Weighted clusters for the spin-1/2 Heisenberg model on the J₁–J₂–J₃ honeycomb lattice, J = (−1, 0.6, 0.3)

Spins 1/2 sit on the infinite J₁–J₂–J₃ honeycomb lattice. Its 2D cell has two sites (A1, A2), and A2(−1,0) is A2 shifted by (−1,0) cells. Each cell's twelve bonds form three symmetry classes:
class 1, J₁ = −1: A1–A2, A1–A2(−1,0), A1–A2(0,−1) (first neighbours, making a connected net)
class 2, J₂ = 0.6: A1–A1(1,0), A1–A1(0,1), A1–A1(1,−1), A2–A2(1,0), A2–A2(0,1), A2–A2(1,−1) (second neighbours, making separate nets)
class 3, J₃ = 0.3: A1–A2(1,−1), A1–A2(−1,1), A1–A2(−1,−1) (third neighbours, making separate nets)
H = Σ J Sᵢ·Sⱼ counts each bond once, with ħ = 1. Bound the ground-state energy per site, e.

Bounds are rounded outwards (lower ones down, upper ones up). Unless stated otherwise, gaps and percentages come from the printed numbers.

Let c₁, c₂, c₃ be the means of ⟨S·S⟩ over each class. Then e = −1.5 c₁ + 1.8 c₂ + 0.45 c₃. Adding angular momenta shows −c₁ ≥ −1/4 on a bond, 6c₂ + 3c₃ ≥ −11/4 on a nine-arm star and 3c₂ ≥ −3/4 on a triangle (A1, A1(1,0), A1(1,−1)). Multiplying by 1.5, 0.15 and 0.3 and summing gives e ≥ −1.0125.

Any state bounds e from above. These repeat a unit along the given cell vectors, perhaps with commuting or disjoint gates on top, so that interval arithmetic can evaluate them on the infinite lattice.
optimized unit | repeated by | e ≤
four unentangled spins | (1,0) (1,−2) | −0.3875 + 10⁻⁶
four spins with 24 commuting gates exp(−iθSᶻSᶻ), one a bond, in local axes | (1,0) (1,−2) | −0.4906
one 16-site cluster | (3,−2) (1,2) | −0.4637
one 16-site cluster joined by four 4-site gates | (3,−2) (1,2) | −0.4762

For Anderson's cluster bound, spread one cell's total couplings, −3 for c₁, 3.6 for c₂ and 0.9 for c₃, over the matching terms in a cluster, to make an operator W. Averaged over its symmetry copies, ⟨W⟩ = 2e in the ground state, so e ≥ λ/2 for its lowest eigenvalue λ. The weights can be tuned, and other terms added with weights that cancel over equivalent places, since neither changes that average. These are six of 50 clusters tried with tuned weights, each the best trade-off of bound and simplicity in its size range, except IV, picked as a weaker contrast:
I, a triangle with two of its 19 neighbours: A1, A2, A2(1,−1), A1(1,0), A1(0,1)
II, a 5-site simplex with three of its 19 neighbours: A1, A2, A1(1,0), A2(0,−1), A2(1,−1), A1(0,1), A2(0,1), A2(−1,1)
III, a triangle with eight of its 16 neighbours: A1, A2, A1(1,0), A1(0,1), A1(1,−1), A2(0,−1), A2(1,−1), A2(0,1), A2(−1,1), A1(0,−1), A1(2,−1)
IV, a 6-site simplex with six of its 18 neighbours: A1, A2, A1(1,0), A2(0,−1), A1(1,−1), A2(1,−1), A1(0,1), A1(0,−1), A2(1,0), A2(−1,0), A1(2,−1), A2(1,−2)
V, A1 with its twelve neighbours: A1, A2, A2(−1,0), A2(0,−1), A2(1,−1), A2(−1,1), A2(−1,−1), A1(1,0), A1(−1,0), A1(0,1), A1(0,−1), A1(1,−1), A1(−1,1)
VI, a square with twelve of its 24 neighbours: A1, A1(1,0), A2(0,1), A2(−1,1), A2, A1(0,1), A1(1,−1), A2(−1,2), A2(1,0), A2(−1,0), A1(1,1), A1(−1,1), A2(0,−1), A1(0,2), A2(1,−1), A1(−1,2)

The table has certified lower bounds on e, with the number of free weights in brackets. The gap is from a row's best bound to the best trial state's energy, relative to that energy's magnitude, 0.4906.
cluster | sites | bonds by class | equal weights | tuned weights | added pair terms | added four-site terms | gap | seconds
I | 5 | 4+4+1 | −0.9150 | −0.7307 (6) | none free | −0.7296 (8) | 49% | <0.1
II | 8 | 7+9+4 | −0.7311 | −0.6655 (9) | −0.6651 (10) | −0.6415 (39) | 31% | 0.2
III | 11 | 11+15+5 | −0.6285 | −0.6076 (15) | −0.6037 (23) | not run | 23% | 0.7
IV | 12 | 12+18+9 | −0.6524 | −0.6471 (3) | none free | −0.6285 (13) | 28% | 0.7
V | 13 | 15+21+9 | −0.6195 | −0.5740 (7) | −0.5610 (10) | −0.5477 (157)* | 12% | 44
VI | 16 | 19+28+12 | −0.6303 | −0.5594 (15) | −0.5513 (26) | not run | 12% | 42
A * marks a search that stopped early. On V, tuned weights close 35% of the gap from −0.6195, added pair terms 10% and added four-site terms 10%. The 11 sites of III beat the 12 of IV by 0.0248.

Number the sites of VI from 1 to 16. Each row's terms share its weight evenly.
for | terms | equal weight | mean in a ground state of that W | tuned weight
c₁ | 1–5, 2–5, 3–6, 4–6 | −12/19 | 0.196 | −1.538
c₁ | 1–10, 2–9, 3–11, 4–12 | −12/19 | 0.089 | −0.469
c₁ | 1–13, 2–15, 3–14, 4–16 | −12/19 | −0.055 | −0.587
c₁ | 5–6 | −3/19 | −0.098 | −0.527
c₁ | 7–13, 7–15, 8–14, 8–16 | −12/19 | 0.168 | 0.098
c₁ | 9–11, 10–12 | −6/19 | 0.023 | 0.023
c₂ | 1–2, 3–4 | 9/35 | 0.129 | 0.28
c₂ | 1–6, 2–6, 3–5, 4–5 | 18/35 | −0.265 | 1.068
c₂ | 1–7, 2–7, 3–8, 4–8 | 18/35 | −0.345 | 0.093
c₂ | 1–12, 2–11, 3–9, 4–10 | 18/35 | −0.333 | 0.153
c₂ | 5–9, 5–10, 6–11, 6–12 | 18/35 | 0.123 | 0.803
c₂ | 5–13, 5–15, 6–14, 6–16 | 18/35 | −0.224 | 0.855
c₂ | 9–15, 10–13, 11–14, 12–16 | 18/35 | −0.502 | 0.305
c₂ | 13–15, 14–16 | 9/35 | 0.005 | 0.043
c₃ | 1–4, 2–3 | 0.15 | −0.244 | 0.026
c₃ | 1–15, 2–13, 3–16, 4–14 | 0.3 | −0.320 | −0.048
c₃ | 5–7, 6–8 | 0.15 | −0.331 | 0.303
c₃ | 5–11, 5–12, 6–9, 6–10 | 0.3 | −0.249 | 0.619
Equal weights let c₂ be −0.502 on 9–15 but 0.129 on the equivalent 1–2. Tuning gives these two terms the weights 0.076 and 0.14, and both means become −0.150 in a mixture of the tuned W's lowest states. For total Sᶻ = 0, 1, 2, 3, 4, W's lowest levels are −1.1187, −1.1187, −1.1187, −1.1182, −1.1182, and no other sector goes below the least of them. With these rounded weights, interval Cholesky factorization proves W ≥ −1.1187, so e ≥ −0.5594.

That optimum still tells apart operators that the lattice makes equivalent. Added terms equalize the sets (a), (b) and (c) in turn, each the best of up to four tried, using nine of the eleven further free weights.
set | added terms | mean just before its turn | weight
(a) | S·S on 1–3, 2–4 | 0.008 | −0.137
(a) | S·S on 1–9, 2–10, 3–12, 4–11 | 0.057 | 0
(a) | S·S on 5–14, 5–16, 6–13, 6–15 | 0.043 | −0.169
(a) | S·S on 7–9, 7–10, 8–11, 8–12 | 0.099 | 0.111
(a) | S·S on 9–14, 10–16, 11–15, 12–13 | 0.091 | 0.195
(b) | S·S on 1–14, 2–16, 3–13, 4–15 | 0.201 | −0.023
(b) | S·S on 7–11, 7–12, 8–9, 8–10 | 0.217 | 0.149
(b) | S·S on 9–10, 11–12 | 0.202 | −0.126
(c) | S·S on 1–11, 2–12, 3–10, 4–9 | −0.056 | −0.036
(c) | S·S on 1–16, 2–14, 3–15, 4–13 | −0.039 | 0.037
(c) | S·S on 5–8, 6–7 | −0.036 | 0.04
(c) | S·S on 9–13, 10–15, 11–16, 12–14 | −0.057 | −0.041
The 18 earlier weights are now −1.825, −0.272, −0.43, −0.725, 0.095, 0.157, 0.211, 1.207, −0.031, 0.088, 0.859, 0.984, 0.234, 0.048, −0.096, −0.099, 0.392, 0.703. With this rounding, W ≥ −1.1040, so e ≥ −0.5520, a gain of 0.0074. With unrounded weights, the three steps bring 86%, 9% and 5% of the gain. The table's −0.5513 comes from a separate certificate, with all 26 free weights tuned to seven decimals.

The best lower bound is the table's entry for V with added four-site terms, whose certificate isn't printed. So −0.5477 ≤ e ≤ −0.4906, which is 0.1031 to 0.1602 below the unentangled state's −0.3875. Diagonalizing 20 sites with periods (4,−2) (1,2) gives an uncertified −0.5237.
uncertified mean | optimum of cluster V | best trial state | difference × coefficient in e
c₁ | 0.0994 | 0.0968 | 0.0039
c₂ | −0.1453 | −0.1231 | 0.0400
c₃ | −0.3041 | −0.2751 | 0.0131
The last column adds up to 0.0570, which differs from cluster V's gap of 0.0571 as its optimum's means are only approximate.

Retuning cluster V, without added terms, at other values of J₃ gives these bounds, beside its uncertified means:
J₃ | e ≥ | c₁ | c₂ | c₃
−0.3 | −0.4197 | 0.05 | −0.20 | −0.02
−0.1 | −0.4393 | 0.07 | −0.20 | −0.10
0.1 | −0.4884 | 0.09 | −0.18 | −0.24
0.5 | −0.6745 | 0.10 | −0.14 | −0.35
0.7 | −0.7823 | 0.10 | −0.13 | −0.37
1.1 | −1.0085 | 0.10 | −0.12 | −0.38
Used as a trial state at another J₃, the original ground state has energy e + (1.5 c₃)(J₃ − 0.3), which can't be below that row's bound. Since e ≤ −0.4906, J₃ = 1.1 gives c₃ ≥ (−1.0085 + 0.4906)/1.2 ≥ −0.432 and J₃ = −0.1 gives c₃ ≤ (−0.4393 + 0.4906)/(−0.6) ≤ −0.085.